The Neumann gap of a polyomino of 23 squares

· · · · A · · ·
· · · · B C D ·
· · · E F G H I
J K L M N · · ·
O P Q R · · · ·
· · · S T · · ·
· · U V W · · ·

With ∂ψ/∂n = 0 on the boundary of these 23 unit squares, the continuum −∇² has λ₁ = 0. Bound λ₂. Refine the bounds with high-order elements.

Bounds are rounded outwards (lower ones down, upper ones up). Widths come from the printed bounds.

Let m be the mean of ψ on a square. Over adjacent pairs, Σ(m − m′)² ≤ ∫|∇ψ|², and the variance within the squares is at most ∫|∇ψ|²/π². Adding the variances between and within them gives 1/λ₂ ≤ 1/a + 1/π², where a is the gap of the squares' graph Laplacian.

Dropping CG, DH, FN, OP, PQ, QR and VW leaves a tree. Join every pair of squares by its path. By Cauchy–Schwarz, 23/a is at most the largest total length of the paths through one link.

link | smaller side | sizes | each side's summed distances to it | total length
EM | ABCDEFGHI | 9, 14 | 22, 33 | 9×14 + 14×22 + 9×33 = 731
EF | ABCDFGHI | 8, 15 | 14, 47 | 8×15 + 15×14 + 8×47 = 706
MR | RSTUVW | 6, 17 | 11, 47 | 6×17 + 17×11 + 6×47 = 571
LM | JKLOPQ | 6, 17 | 9, 49 | 6×17 + 17×9 + 6×49 = 549
RS | STUVW | 5, 18 | 6, 64 | 5×18 + 18×6 + 5×64 = 518
BF | ABCD | 4, 19 | 4, 68 | 4×19 + 19×4 + 4×68 = 424
KL | JKOP | 4, 19 | 4, 67 | 4×19 + 19×4 + 4×67 = 420
FG | GHI | 3, 20 | 3, 70 | 3×20 + 20×3 + 3×70 = 330
GH | HI | 2, 21 | 1, 90 | 2×21 + 21×1 + 2×90 = 243
BC | CD | 2, 21 | 1, 88 | 2×21 + 21×1 + 2×88 = 239
JK | JO | 2, 21 | 1, 87 | 2×21 + 21×1 + 2×87 = 237
ST | TW | 2, 21 | 1, 85 | 2×21 + 21×1 + 2×85 = 233
SV | UV | 2, 21 | 1, 85 | 2×21 + 21×1 + 2×85 = 233
HI | I | 1, 22 | 0, 111 | 22 + 111 = 133
CD | D | 1, 22 | 0, 109 | 22 + 109 = 131
JO | O | 1, 22 | 0, 108 | 22 + 108 = 130
TW | W | 1, 22 | 0, 106 | 22 + 106 = 128
UV | U | 1, 22 | 0, 106 | 22 + 106 = 128
AB | A | 1, 22 | 0, 90 | 22 + 90 = 112
KP | P | 1, 22 | 0, 89 | 22 + 89 = 111
LQ | Q | 1, 22 | 0, 74 | 22 + 74 = 96
MN | N | 1, 22 | 0, 63 | 22 + 63 = 85

So a ≥ 23/731 and λ₂ ≥ 0.0313. The full Laplacian has the diagonal (1, 3, 3, 2, 2, 4, 3, 3, 1, 2, 3, 3, 4, 2, 2, 3, 3, 3, 3, 2, 1, 3, 2). With 0.081 taken off it, the pivots are 0.919, 1.83, 2.37, 1.50, 1.92, 2.69, 1.76, 1.20, 0.083, 1.92, 2.40, 2.50, 2.40, −2.21, 1.27, 1.19, 1.17, 1.95, 2.41, 1.50, 0.919, 1.30, 0.00054. Only N's is negative, so a > 0.081 and λ₂ ≥ 0.0803. From above, try a bilinear ψ with these corner values:

  ·   ·   ·   ·  18  18   ·   ·   ·
  ·   ·   ·   ·  17  17  19  20   ·
  ·   ·   ·   5  10  15  19  21  23
−10  −9  −7   0   5  11  19  22  23
−10 −10  −8  −6  −1   5   ·   ·   ·
−10 −10  −9 −10 −14 −18   ·   ·   ·
  ·   · −21 −19 −18 −18   ·   ·   ·
  ·   · −20 −20 −19 −19   ·   ·   ·

Summed from A to W, ∫|∇ψ|² = (6 + 184 + 64 + 16 + 300 + 304 + 256 + 40 + 16 + 4 + 30 + 220 + 366 + 432 + 0 + 16 + 48 + 516 + 292 + 64 + 10 + 12 + 6)/6 = 1601/3, ∫ψ² = (11028 + 7918 + 11056 + 14050 + 1050 + 3934 + 9340 + 14782 + 17830 + 3424 + 2616 + 1096 + 192 + 1116 + 3600 + 3088 + 2472 + 2400 + 8512 + 10432 + 14404 + 13002 + 12324)/36 = 84833/18 and ∫ψ = −3/4. Without its mean, ψ gives λ₂ ≤ 0.114. On triangles of diameter h, Crouzeix–Raviart elements with Liu's correction, and conforming linear ones, give these lower and upper bounds:

h | edges | lower | upper | width/upper | time
1 | 155 | 0.087 | 0.115 | 24% | 10 ms
1/2 | 586 | 0.095 | 0.106 | 10% | 30 ms
1/4 | 2276 | 0.0982 | 0.1024 | 4.1% | 60 ms
1/8 | 8968 | 0.0994 | 0.1011 | 1.7% | 0.5 s (also bounding λ₃ to λ₆)

The finest mesh also proves λ₃ ≥ ρ = 0.197. For a normalized trial state u of energy Λ < ρ and a field σ with div σ = −Λu and σ·n = 0 on the walls, let η² = ∫|σ − ∇u|². Lehmann–Goerisch gives 1/λ₂ ≤ 1/Λ + ρη²/(Λ²(ρ − Λ)).

degree | triangles | η² | lower | upper Λ | width/upper | time
2 | 92 | 0.0033 | 0.0961 | 0.1026 | 6.3% | 30 ms
3 | 308, graded | 4.3×10⁻⁵ | 0.100183 | 0.100271 | 0.088% | 60 ms
4 | 524, graded | 1.2×10⁻⁶ | 0.1002382 | 0.1002407 | 0.0025% | 0.2 s